Lower bounds from smaller clusters, for charges (+2, −1, −2, +1, −1) of masses (10, 5, 5, 1, 1)

Five point charges move in continuous three-dimensional space, with H = Σ pᵢ²/2mᵢ + Σᵢ<ⱼ qᵢqⱼ/rᵢⱼ and ħ = 1. Particles 1 to 5 have charges +2, −1, −2, +1, −1 and masses 10, 5, 5, 1, 1. E is the bottom of the spectrum, at zero total momentum. Labels such as 12 name groups of particles. Bound E by splitting H.

Bounds are rounded outwards (lower ones down, upper ones up). Gaps, and percentages of them, come from the printed numbers.

If H is split into pieces, E is at least the sum of their ground energies. An attraction −g/r with kinetic energy νk²/2, where the momentum k is conjugate to the separation, has the ground energy −g²/(2ν). An isolated pair has ν = 1/mᵢ + 1/mⱼ:
attracting pairs | g | ν | energy alone
12 | 2 | 0.3 | −20/3
13 | 4 | 0.3 | −80/3
15 | 2 | 1.1 | −20/11
24 | 1 | 1.2 | −5/12
34 | 2 | 1.2 | −5/3
45 | 1 | 2 | −0.25

Drop the repulsions (14, 23, 25, 35) and divide each particle's kinetic energy equally among its attractions. Rounded down, the pairs get ν₁₂ = ν₁₃ = 2/15; ν₁₅ = 8/15; ν₂₄ = ν₃₄ = 13/30; ν₄₅ = 5/6, so E ≥ −½[4/(2/15) + 16/(2/15) + 4/(8/15) + 1/(13/30) + 4/(13/30) + 1/(5/6)] ≥ −85.120. Better, particle 1 gives all to 13; 2 gives all to 12; 3 gives all to 13; 4 gives 0.33 to 24 and 0.67 to 34; 5 gives 0.67 to 15 and 0.33 to 45. Then ν₁₂ = 0.2; ν₁₃ = 0.3; ν₁₅ = ν₃₄ = 0.67; ν₂₄ = ν₄₅ = 0.33, and E ≥ −½[4/0.2 + 16/0.3 + 2 × 4/0.67 + 2 × 1/0.33] ≥ −45.668.

At zero total momentum p₁ can be eliminated, and any combination Σcₙpₙ with cⱼ − cᵢ = 1 (and c₁ = 0) is conjugate to the separation of i and j. A semidefinite program picks
k₁₂ = p₂ + 0.078p₃ + 0.289p₄ + 0.217p₅, ν₁₂ = 0.273
k₁₃ = 0.266p₂ + p₃ + 0.372p₄ + 0.302p₅, ν₁₃ = 0.297
k₁₅ = 0.022p₂ + 0.009p₃ + 0.083p₄ + p₅, ν₁₅ = 0.852
k₂₄ = −0.103p₂ + 0.005p₃ + 0.897p₄ + 0.086p₅, ν₂₄ = 0.359
k₃₄ = 0.032p₂ − 0.028p₃ + 0.972p₄ + 0.11p₅, ν₃₄ = 0.7
k₄₅ = −0.005p₂ − 0.001p₃ − 0.389p₄ + 0.611p₅, ν₄₅ = 0.522
To three decimals, Σνk² is 0.299p₂² + 0.299p₃² + 1.099p₄² + 1.098p₅² + 0.199p₂·p₃ + 0.199p₂·p₄ + 0.199p₂·p₅ + 0.2p₃·p₄ + 0.199p₃·p₅ + 0.199p₄·p₅, and twice the kinetic energy is 0.3p₂² + 0.3p₃² + 1.1p₄² + 1.1p₅² + 0.2p₂·p₃ + 0.2p₂·p₄ + 0.2p₂·p₅ + 0.2p₃·p₄ + 0.2p₃·p₅ + 0.2p₄·p₅. Unrounded, the latter minus the former is positive semidefinite. So E ≥ −½[4/0.273 + 16/0.297 + 4/0.852 + 1/0.359 + 4/0.7 + 1/0.522] ≥ −41.818.

A triple can also keep part of a repulsion. Each takes a positive part of the kinetic form, which fixes its three ν (rounded here, with their shares of the isolated values; the rest of each is spent in triples that lack that pair). Its energy is at least inf (hφ)/φ for its Hamiltonian h and any φ > 0 (Barta). Here log φ is a polynomial of 255 terms in compactified distances, and Bernstein expansions verify the infimum. With optimized shares:
123: potential −2/r₁₂ − 1.56/r₁₃ + 1.98/r₂₃, with ν₁₂ = 0.2072 (69%), ν₁₃ = 0.1170 (39%), ν₂₃ = 0.1199 (30%). Its pair 13 alone would have −10.40, and the triple is above −10.4652.
135: potential −0.84/r₁₃ − 2/r₁₅ + 1.96/r₃₅, with ν₁₃ = 0.06300 (21%), ν₁₅ = 0.36270 (33%), ν₃₅ = 0.28443 (24%). Its pair 13 alone would have −5.600, and the triple is above −5.6160.
124: potential −0.02/r₂₄, with ν₁₂ = 0.00233 (0.78%), ν₂₄ = 0.02400 (2.0%), ν₁₄ = 0.01522 (1.4%). With one attraction only, the hydrogenic formula in the unrounded ν puts it above −0.00834.
134: potential −1.6/r₁₃ − 1.98/r₃₄ + 2/r₁₄, with ν₁₃ = 0.1200 (40%), ν₃₄ = 0.2143 (18%), ν₁₄ = 0.0468 (4.3%). Its pair 13 alone would have −10.67, and the triple is above −10.7145.
234: potential −0.04/r₂₄ − 0.02/r₃₄ + 0.02/r₂₃, with ν₂₄ = 0.04800 (4.0%), ν₃₄ = 0.04453 (3.7%), ν₂₃ = 0.00151 (0.38%). Its pair 24 alone would have −0.0167, and the triple is above −0.0168.
245: potential −0.94/r₂₄ − 1/r₄₅ + 1/r₂₅, with ν₂₄ = 1.128 (94%), ν₄₅ = 1.571 (79%), ν₂₅ = 0.750 (63%). Its pair 24 alone would have −0.3917, and the triple is above −0.3941.
No attraction goes to 125, 345 or 145. Leftover repulsion is dropped. So E ≥ −10.4652 − 5.6160 − 0.00834 − 10.7145 − 0.0168 − 0.3941 ≥ −27.215.

From above, the separately calculated fragments 245 + 13 give E ≤ −27.083, which 300 correlated Gaussians don't improve. Relative to that energy:
pieces | E ≥ | gap | seconds
pairs, equal shares | −85.120 | 214% | –
pairs, tuned shares | −45.668 | 69% | –
pairs, mixed momenta | −41.818 | 54% | 0.05
triples | −27.215 | 0.49% | 100
Thus −27.215 ≤ E ≤ −27.083, from the row for triples. Triples close 99% of the gap that pairs leave.

The rest is uncertified. The triples' own trial energies add up to −27.085, so up to about 98% of their gap comes from bounding them, and the rest from the splitting. With the repulsions dropped, the best triples would give about −41.4. The last column is the loss, relative to |E|, of the best splitting without that triple and its copies.
triple | loss without it
123 | 27%
135 | 7.1%
124 | under 0.5%
134 | 8.0%
234 | under 0.5%
245 | 1.4%